Lehmann's bounds on four ¹Σg⁺ levels of Li₂He₂⁸⁺ (line with spacings R, 2R/3 and R, R = 1 bohr)

Two electrons move in the continuum around fixed nuclei: Li(1), He(1), He(2) and Li(2) lie on a line in that order, with spacings R, 2R/3 and R, where R = 1. In atomic units Ĥ = h₁ + h₂ + 1/r₁₂, with h = −∇²/2 − 3/r_Li(1) − 2/r_He(1) − 2/r_He(2) − 3/r_Li(2). Energies omit the nuclear repulsion, 4/0.6667 + 2·6/1 + 2·6/1.6667 + 9/2.6667 ≈ 28.575. The point group is D∞h, of whose rotations about the z axis only multiples of 45° are used to sort the states. In the sector ¹Σg⁺ (totally symmetric), the levels are E₀ ≤ E₁ ≤ …, with each multiplet counted once. Enclose the lowest few together.

Energy bounds are rounded outwards (lower ones and ρ down, upper ones up), and certified gaps are rounded up. Heights above E₀ and their percentages come from the printed bounds.

The states of h below −2.44 are counted by the eigenvalues above 1 of its Birman–Schwinger kernel. Expanding that in 2024 Sturmians, with a bound on the rest, shows that eigenvalue number 27 is at most 0.971, so there are only 26: 6×σg + 4×σu + 3×πu + 2×πg + δg + δu + φu. Gaussian orbitals |i⟩ approximate those, and πu + σu + 2×σg + πg more allow for correlation. Bounds on their residuals prove h ≥ Σ eᵢ|i⟩⟨i| − 2.44(1 − P), where P projects on all 33. These are the main ones used below, with their radius about the centre of charge, their mean inverse distance from each kind of centre (which shows where they sit) and their e:

orbital | √⟨r²⟩ | ⟨1/r_Li(1)⟩ | ⟨1/r_He(1)⟩ | e
1σg | 0.823 | 0.98 | 1.87 | −10.111
1σu | 1.27 | 1.59 | 1.01 | −9.107
2σg | 1.28 | 1.58 | 1.18 | −8.228
2σu | 1.16 | 1.10 | 1.53 | −5.857
3σg | 1.6 | 0.61 | 0.85 | −4.609
4σg | 2.3 | 0.67 | 0.64 | −3.639

Without repulsion a configuration has its bare energy, the sum of its e. A state with an electron outside P is only known to lie above −10.111 − 2.44 = −12.551, a ceiling on every bound from these orbitals. Bazley's projection restores part of the repulsion: by Cauchy–Schwarz, 1/r₁₂ is at least the operator that is (Q r₁₂ Q)⁻¹ on a set Q of configurations and 0 elsewhere, so that replacement lowers every level.

Alone in Q, a configuration is lifted by 1/⟨r₁₂⟩, which is less than its true ⟨1/r₁₂⟩, while the others stay at their bare energies. The lowest few are:

sector | configuration | bare | ⟨r₁₂⟩ | bare + 1/⟨r₁₂⟩ | ⟨1/r₁₂⟩
¹Σg⁺ | (1σg)² | −10.111 − 10.111 = −20.222 | 1.036 | −19.26 | 1.33
¹Σg⁺ | 1σg 2σg | −10.111 − 8.228 = −18.339 | 1.286 | −17.56 | 1.28
¹Σg⁺ | (1σu)² | −9.107 − 9.107 = −18.214 | 1.549 | −17.57 | 1.12
¹Σg⁺ | (2σg)² | −8.228 − 8.228 = −16.456 | 1.560 | −15.81 | 1.10
¹Σg⁺ | 1σu 2σu | −9.107 − 5.857 = −14.964 | 1.448 | −14.27 | 1.16
¹Σg⁺ | 1σg 3σg | −10.111 − 4.609 = −14.720 | 1.655 | −14.12 | 0.786
¹Σg⁺ | 1σg 4σg | −10.111 − 3.639 = −13.750 | 2.217 | −13.30 | 0.637

That projection supplies a ρ ≤ Eₙ. Take the lowest n Ritz functions ψ of K correlated Gaussians, with upper bounds λ and residuals r = (Ĥ − λ)ψ. If their matrix of (Ĥ − x)(Ĥ − ρ) has k negative eigenvalues, then at least k levels lie between x and ρ, so Eₙ₋ₖ > x. That is Lehmann's bound. Even with half its kinetic energy, h is certified to stay above −16.6. So with T the electrons' kinetic energy and any s > 0, Ĥ + c ≥ (T + s)/2 for c = 33.2 + s/2. Dividing the product by Ĥ + c gives a weighted bound, in which (ρ + c)μ takes the place of ‖r‖² when x is near λ, for a certified μ ≥ 2⟨r|(T + s)⁻¹|r⟩. For comparison, "one by one" estimates the gap from applying that to single functions from the top down, each taking as its ρ the better of the result for the level above and Bazley's bound on it.

¹Σg⁺ has 8·9/2 (σg⊗σg) + 5·6/2 (σu⊗σu) + 4·5/2 (πu⊗πu) + 3·4/2 (πg⊗πg) + 1·2/2 (δg⊗δg) + 1·2/2 (δu⊗δu) + 1·2/2 (φu⊗φu) = 70 configurations. With Q made from the lowest orbitals:

orbitals | size of Q | E₀ ≥ | E₁ ≥ | E₂ ≥ | E₃ ≥ | E₄ ≥
1 | 1 | −19.258 | −18.339 | −18.214 | −16.456 | −14.964
2 | 2 | −19.219 | −18.339 | −17.499 | −16.456 | −14.964
3 | 4 | −19.176 | −17.622 | −17.049 | −15.636 | −14.964
4 | 6 | −19.165 | −17.594 | −17.041 | −15.559 | −14.720
8 | 8 | −19.155 | −17.590 | −17.038 | −15.556 | −14.720
12 | 15 | −19.141 | −17.582 | −17.019 | −15.549 | −14.083
18 | 28 | −19.134 | −17.570 | −16.988 | −15.529 | −14.072
26 | 43 | −19.130 | −17.567 | −16.980 | −15.525 | −14.052
29 | 52 | −19.125 | −17.561 | −16.969 | −15.516 | −14.048
33 | 70 | −19.111 | −17.548 | −16.940 | −15.500 | −14.021

Take n = 4, ρ = −14.021, s = 10 and c = 38.2. In brackets is each Ritz value's gap to its weighted lower bound, with both rounded outwards:

K | λ₀ | λ₁ | λ₂ | λ₃ | seconds
8 | −18.740 (5.334) | −17.221 (4.063) | −16.469 (3.816) | −15.018 (4.925) | 0.6
16 | −18.987 (0.654) | −17.404 (1.200) | −16.708 (1.655) | −15.258 (2.696) | 1.1
32 | −19.041 (0.159) | −17.472 (0.274) | −16.769 (0.473) | −15.353 (0.978) | 2.8
64 | −19.054 (0.026) | −17.488 (0.043) | −16.792 (0.069) | −15.377 (0.173) | 7.7
128 | −19.0562 (0.0028) | −17.4907 (0.0050) | −16.7956 (0.0080) | −15.381 (0.021) | 25
256 | −19.05647 (0.00028) | −17.49102 (0.00046) | −16.79595 (0.00069) | −15.3818 (0.0020) | 89

At K = 256, the certified gaps compare with the estimates from the matrix's diagonal alone:

level | ‖r‖²/(ρ − λ) | unweighted gap | μ(ρ + c)/(ρ − λ) | weighted gap | one by one
E₀ | 0.974/5.03547 ≈ 0.19 | 0.20 | 5.72×10⁻⁵·24.179/5.03547 ≈ 0.00027 | 0.00028 | 0.00076
E₁ | 1.24/3.47002 ≈ 0.36 | 0.37 | 6.45×10⁻⁵·24.179/3.47002 ≈ 0.00045 | 0.00046 | 0.0020
E₂ | 1.18/2.77495 ≈ 0.43 | 0.43 | 7.88×10⁻⁵·24.179/2.77495 ≈ 0.00069 | 0.00069 | 0.0013
E₃ | 1.63/1.3608 ≈ 1.2 | 1.2 | 0.000103·24.179/1.3608 ≈ 0.0018 | 0.0020 | 0.0018

level | leading configurations (uncertified) | best enclosure | height above E₀
E₀ | (1σg)² 92% | [−19.05675, −19.05647] | —
E₁ | (1σu)² 53%, 1σg 2σg 36% | [−17.49148, −17.49102] | [1.56499, 1.56573] (±0.024%)
E₂ | 1σg 2σg 57%, (1σu)² 36% | [−16.79664, −16.79595] | [2.25983, 2.26080] (±0.021%)
E₃ | (2σg)² 85%, 1σu 2σu 6% | [−15.3838, −15.3818] | [3.67267, 3.67495] (±0.031%)